Ground-state positivity for the Ising model in a tilted field on a triangle

Each site has a spin ½ with Pauli matrices X, Y, Z, and a string is a product of these. Without a trial state, bound ⟨O⟩ from below in every ground state, for
  (a) H = Z₁Z₂ + Z₁Z₃ + Z₂Z₃ − 5X₁ − 5X₂ − 5X₃ − Z₁ − Z₂ − Z₃
    O = X₂
  (b) H = −Z₁Z₂ − Z₁Z₃ − Z₂Z₃ − 4X₁ − 4X₂ − 4X₃ − Z₁ − Z₂ − Z₃
    O = X₁

Lower bounds are rounded down. Percentages come from the rounded numbers as printed.

(a) No operator A can lower a ground state's energy E₀, so ⟨A†[H, A]⟩ = ⟨A†(H − E₀)A⟩ ≥ 0. Write Re for the Hermitian part. A commutator with H has mean 0 in any eigenstate. Take
  A₁ = 5Y₂ + 7iZ₂
    [H, A₁] = −10iZ₁X₂ − 10iX₂Z₃ − 50iZ₂ − 70Y₂ + 10iX₂
    Re(A₁†[H, A₁]) = −700 − 50Z₁Z₂ − 50Z₂Z₃ + 740X₂ + 50Z₂
  i[H, Y₂]/2 = Z₁X₂ + X₂Z₃ + 5Z₂ − X₂, whose mean is 0
Let W = Re(A₁†[H, A₁]) − 10(i[H, Y₂]/2), and compare it with O term by term:
operator | coefficient in W | in 750·O
X₂ | 740 − 10·(−1) = 750 | 750
Z₁Z₂ | −50 | 0
Z₂Z₃ | −50 | 0
Z₂ | 50 − 10·5 = 0 | 0
Z₁X₂ | −10 | 0
X₂Z₃ | −10 | 0
1 | −700 | 0
So 750·O = W + 700 + 50Z₁Z₂ + 50Z₂Z₃ + 10Z₁X₂ + 10X₂Z₃. As ⟨W⟩ ≥ 0 and no string's mean exceeds 1 in size, ⟨O⟩ ≥ (700 − 50 − 50 − 10 − 10)/750 = 58/75 ≥ 0.7733.

Numerically (uncertified) the mean is 0.983, of which the bound proves 79%.

(b) Squares have nonnegative means in any state. Take
  A₁ = 6Z₁ − 5iY₁
    [H, A₁] = 10X₁Z₂ + 10X₁Z₃ + 48iY₁ − 40Z₁ + 10X₁
    Re(A₁†[H, A₁]) = −480 + 50Z₁Z₂ + 50Z₁Z₃ + 488X₁ + 50Z₁
  A₂ = 5 − 4X₁ − Z₁Z₂ − Z₁Z₃ − Z₁
    A₂² = 44 − 40X₁ − 10Z₁Z₂ − 10Z₁Z₃ − 10Z₁ + 2Z₂Z₃ + 2Z₂ + 2Z₃
Let W = Re(A₁†[H, A₁]) + 5A₂²:
operator | in W | in 288·O
X₁ | 488 + 5·(−40) = 288 | 288
Z₁Z₂ | 50 + 5·(−10) = 0 | 0
Z₁Z₃ | 50 + 5·(−10) = 0 | 0
Z₁ | 50 + 5·(−10) = 0 | 0
Z₂Z₃ | 5·2 = 10 | 0
Z₂ | 5·2 = 10 | 0
Z₃ | 5·2 = 10 | 0
1 | −480 + 5·44 = −260 | 0
So 288·O = W + 260 − 10Z₂Z₃ − 10Z₂ − 10Z₃. Thus ⟨O⟩ ≥ (260 − 10 − 10 − 10)/288 = 115/144 ≥ 0.7986.

Numerically the mean is 0.910, of which the bound proves 88%.